36 particles with the Riesz repulsion 1/r⁶ in a periodic 2D cell

36 identical classical particles lie in a periodic cell of area 36, which is a square. They and their images interact by v(r) = 1/r⁶. Enclose e₀, the least value of the energy per particle e.

Bounds, including those on the frustration, are rounded outwards (lower ones down, upper ones up). Gaps come from the printed bounds.

The edges are 6, 6, and the wave exp(2πik·x) with indices (n₁ n₂) has k² = q/36, where q = n₁² + n₂². Take Ewald's split v = s + w with s = ∫ exp(−τr²) τ² dτ/Γ(3) over τ > π, and let a hat denote the Fourier transform. Then e = b + ½ Σ s(r) + ½ Σ m ŵ(k). The first sum is over a particle's partners and images, averaged over particles, and the second over k ≠ 0, with m = |Σ exp(2πik·x)|²/1296. The constant is b = [ŵ(0) − w(0)]/2 = 1.2919. Both sums are nonnegative, so e₀ ≥ 1.291.

A Bravais lattice fits if its reciprocal basis has integer indices with determinant ±36. The best found are:
basis | q | first three r (partners) | ½ Σ s | ½ Σ m ŵ | e, at most
(6 0) (3 6) | 36, 45 | 1 (2), 1.118 (4), 1.803 (4) | 0.6473 | 0.2103 | 2.150
(6 0) (2 6) | 36, 40 | 1 (2), 1.054 (2), 1.202 (2) | 0.684 | 0.218 | 2.194
(6 0) (1 6) | 36, 37 | 1 (2), 1.014 (2), 1.302 (2) | 0.759 | 0.233 | 2.284
(5 3) (2 −6) | 34, 40 | 0.972 (2), 1.054 (2), 1.269 (2) | 0.776 | 0.235 | 2.303
None of 304 numerical descents beats the first.

Following Delsarte and Yudin, move a function g(x) = Σ g_k cos(2πk·x)/36 from the first sum to the second. Both stay nonnegative if g lies below s summed over images and g_k ≥ −ŵ(k), and the bound rises by [g₀ − g(0)]/2. Linear programs find g, and Taylor bounds on boxes prove the inequality. Gaps are relative to the 0.858 between b and the upper bound. Unused waves have g_k = 0, so their ½ Σ m ŵ is dropped, which is listed for the best trial on the same scale. The relaxed (dual) optimum can give an unused wave an impossible m ≤ −0.002, and the first with k² < 5.5 is named.
q up to | waves | lower bound | gap | dropped | violated | seconds
10 | 36 | 1.368 | 91% | 25% | m(3 2) = −0.53 | 0.1
20 | 68 | 1.720 | 50% | 25% | m(4 3) = −0.25 | 0.2
40 | 128 | 1.900 | 29% | 11% | m(6 4) = −0.096 | 0.3
80 | 248 | 2.072 | 9.1% | under 0.1% | m(9 0) = −0.19 | 0.3
117 | 372 | 2.086 | 7.5% | under 0.1% | m(9 7) = −0.034 | 0.8
181 | 576 | 2.087 | 7.3% | under 0.1% | m(11 8) = −0.091 | 0.6
So 2.087 ≤ e₀ ≤ 2.150.

Some waves of the best certificate, with m averaged over those related by symmetry (uncertified; 0 means zero within the solvers' tolerance):
indices | number | q | k | ŵ | ŵ + g_k | m, relaxed | m, trial
(1 0) | 4 | 1 | 0.167 | 6.60 | 11.2 | 0 | 0
(1 1) | 4 | 2 | 0.236 | 5.69 | 9.87 | 0 | 0
(2 0) | 4 | 4 | 0.333 | 4.31 | 7.71 | 0 | 0
(4 3) | 8 | 25 | 0.833 | 0.373 | 0.405 | 0 | 0
(5 0) | 4 | 25 | 0.833 | 0.373 | 0.410 | 0 | 0
(5 1) | 8 | 26 | 0.850 | 0.335 | 0.343 | 0 | 0
(5 2) | 8 | 29 | 0.898 | 0.243 | 0.191 | 0 | 0
(4 4) | 4 | 32 | 0.943 | 0.177 | 0.085 | 0 | 0
(5 3) | 8 | 34 | 0.972 | 0.144 | 0.048 | 0 | 0
(6 0) | 4 | 36 | 1.000 | 0.117 | 0.00080 | 0 | 0.50
(6 1) | 8 | 37 | 1.014 | 0.106 | 0 | 0.082 | 0
(6 2) | 8 | 40 | 1.054 | 0.0775 | 0 | 0.22 | 0
(5 4) | 8 | 41 | 1.067 | 0.0700 | 0 | 0.23 | 0
(6 3) | 8 | 45 | 1.118 | 0.0466 | 0 | 0.11 | 0.50
(7 0) | 4 | 49 | 1.167 | 0.0311 | 0 | 0.18 | 0
(5 5) | 4 | 50 | 1.179 | 0.0282 | 0 | 0.0025 | 0
(7 1) | 8 | 50 | 1.179 | 0.0282 | 0 | 0.027 | 0
(6 4) | 8 | 52 | 1.202 | 0.0230 | 0.010 | 0 | 0
(7 2) | 8 | 53 | 1.213 | 0.0209 | 0.011 | 0 | 0
(7 3) | 8 | 58 | 1.269 | 0.0127 | 0.028 | 0 | 0
Over all waves, and from unrounded values, the trial's ½ Σ (ŵ + g_k) m is 1% of the gap, and its pairs' s − g is the rest.

The infinite triangular crystal has e = 2.0706. This cell provably frustrates it, by between 0.016 and 0.080 per particle.